Magnetization steps of spins 3/2 on a pair of butterflies linked at the wing tips

All 8 sites have spin s = 3/2. H = Σ J Sᵢ·Sⱼ over 12 bonds:
J = 3 on 1–3, 1–4, 2–3, 2–4, 5–7, 5–8, 6–7, 6–8
J = 1 on 1–2, 3–7, 4–8, 5–6
Bound the lowest energy E(S) of each total spin. With M the total Sᶻ, which M are provably the ground state's in H − hM?

Bounds on E(S) are rounded outwards (lower ones down, upper ones up), and the largest ε is rounded up. Gaps, steps and percentages come from the printed numbers.

The polarized state has E(12) = 4×2.25 + 8×6.75 = 63. A magnon Σ uᵢS⁻ᵢ lowers this by ε if εuᵢ = Σⱼ J sⱼ(uᵢ − uⱼ). Here Σⱼ J sⱼ is 10.5 on every site, which leads to ε(ε − 9)(ε − 12)³(ε − 18)(ε² − 21ε + 27) = 0. The largest ε is the top root of ε² − 21ε + 27, just under 19.6242. With each spin split into 2s spins 1/2, magnons are bosons whose hard cores and SᶻSᶻ repulsion (J > 0) only raise the energy, so E(12 − k) ≥ 63 − 19.6242k, and ε is the saturation field.

For S = 10, split H − (53/3)M into solvable pieces, whose minima add up to a lower bound. S(A) sums the spins on the sites A, and a ⊗ b → c gives the sizes of two spins and of their sum. M′ is a piece's own M:
  S₃·S₇ − 3M′ is least at 3/2 ⊗ 3/2 → 2: −3/4 − 3×2 = −27/4; likewise S₄·S₈
  (1/6) S₃·S(1,2) − (3/4)M′ is least at 3/2 ⊗ 3 → 7/2: (1/6)×0 − (3/4)×(7/2) = −21/8; likewise S₄·S(1,2), S₇·S(5,6) and S₈·S(5,6)
  (1/4) S(1,2,3)² − (9/4)M′ is least at spin 7/2: (1/4)×(63/4) − (9/4)×(7/2) = −63/16; likewise S(1,2,4)², S(5,6,7)² and S(5,6,8)²
  (7/3) S(1,2)·S(3,4) − (35/3)M′ is least at 3 ⊗ 3 → 4: (7/3)×(−2) − (35/3)×4 = −154/3; likewise S(5,6)·S(7,8)
Bonds in several pieces get their full J: 2×1/2 = 1 on 1–2; 7/3 + 1/2 + 1/6 = 3 on 1–3 (and bonds equivalent by symmetry). The pieces' fields total 35/3 + 2×9/4 + 2×3/4 = 53/3 on 1, 2, 5, 6; 35/3 + 3 + 9/4 + 3/4 = 53/3 on 3, 4, 7, 8. Subtract the squares' s(s+1) terms, 45/4. The sum is −2×27/4 − 4×21/8 − 4×63/16 − 2×154/3 − 45/4 = −461/3, so at M = S, E(S) ≥ −461/3 + (53/3)S.

A moment bound minimizes ⟨H⟩ requiring only ⟨O†O⟩ ≥ 0 for spin polynomials O of a given degree (at degree 3, scalars and vectors on connected sites), and that S² acts as S(S+1) in the moments used. From degree 2 it also uses two facts about a sector's lowest state: ⟨[H, Sᵢ·Sⱼ×Sₖ]⟩ = 0, and ⟨[O, [H, O]]⟩ ≥ 0 for O = Σ c Sᵢ·Sⱼ. At S = 10 the sizes are 7 (<0.1 s), 67 (<0.1 s) and 227 (0.2 s) moments. Certified bounds on E(S), with the pieces retuned for each S:
S | multiplets | magnons ≥ | pieces ≥ | degree 1 ≥ | degree 2 ≥ | degree 3 ≥ | trial ≤
11 | 7 | 43.37 | 43.00 | 16.72 | 42.83 | 43.37 | 43.38
10 | 28 | 23.75 | 23.00 | −1.24 | 24.30 | 24.76 | 24.85
9 | 84 | 4.12 | 5.50 | −17.56 | 7.40 | 7.95 | 8.15
8 | 202 | −15.50 | −10.72 | −32.23 | −7.86 | −7.25 | −7.11
7 | 406 | −35.13 | −24.43 | −45.25 | −21.47 | −20.84 | −20.65
6 | 700 | −54.75 | −38.00 | −56.61 | −33.42 | −32.80 | −32.63
5 | 1044 | −74.37 | −48.00 | −66.31 | −43.70 | −43.11 | −42.91
4 | 1351 | −94.00 | −58.00 | −74.35 | −52.30 | −51.75 | −51.58
3 | 1505 | −113.62 | −64.75 | −80.71 | −59.20 | −58.72 | −58.54
2 | 1400 | −133.25 | −71.00 | −85.42 | −64.38 | −63.99 | −63.85
1 | 1000 | −152.87 | −73.00 | −88.49 | −67.80 | −67.53 | −67.40
0 | 364 | −172.50 | −75.00 | −90.01 | −69.45 | −69.30 | −69.27

Relative to the spectrum's width, about 63 + 69.27 = 132.27, the worst gaps to the trial energies are 78% for magnons (at S = 0), 5.4% for pieces (at S = 2), 20% for degree 1 (at S = 11), 0.62% for degree 2 (at S = 7) and 0.15% for degree 3 (at S = 5).

M = S is lowest wherever its trial energy − hS is below the lower bound − hS′ of every other spin S′. That proves these steps below saturation:
  M = 0 between h = 0 and −67.53 + 69.27 = 1.74
  M = 1 between h = −67.4 + 69.3 = 1.9 and −63.99 + 67.4 = 3.41
  M = 2 between h = −63.85 + 67.53 = 3.68 and −58.72 + 63.85 = 5.13
  M = 3 between h = −58.54 + 63.99 = 5.45 and −51.75 + 58.54 = 6.79
  M = 4 between h = −51.58 + 58.72 = 7.14 and −43.11 + 51.58 = 8.47
  M = 5 between h = −42.91 + 51.75 = 8.84 and −32.8 + 42.91 = 10.11
  M = 6 between h = −32.63 + 43.11 = 10.48 and −20.84 + 32.63 = 11.79
  M = 7 between h = −20.65 + 32.8 = 12.15 and −7.25 + 20.65 = 13.4
  M = 8 between h = −7.11 + 20.84 = 13.73 and 7.95 + 7.11 = 15.06
  M = 9 between h = 8.15 + 7.25 = 15.4 and 24.76 − 8.15 = 16.61
  M = 10 between h = 24.85 − 7.95 = 16.9 and 43.37 − 24.85 = 18.52
  M = 11 between h = 43.38 − 24.76 = 18.62 and 63 − 43.38 = 19.62
The widest of these, at M = 0, spans 8.9% of the saturation field.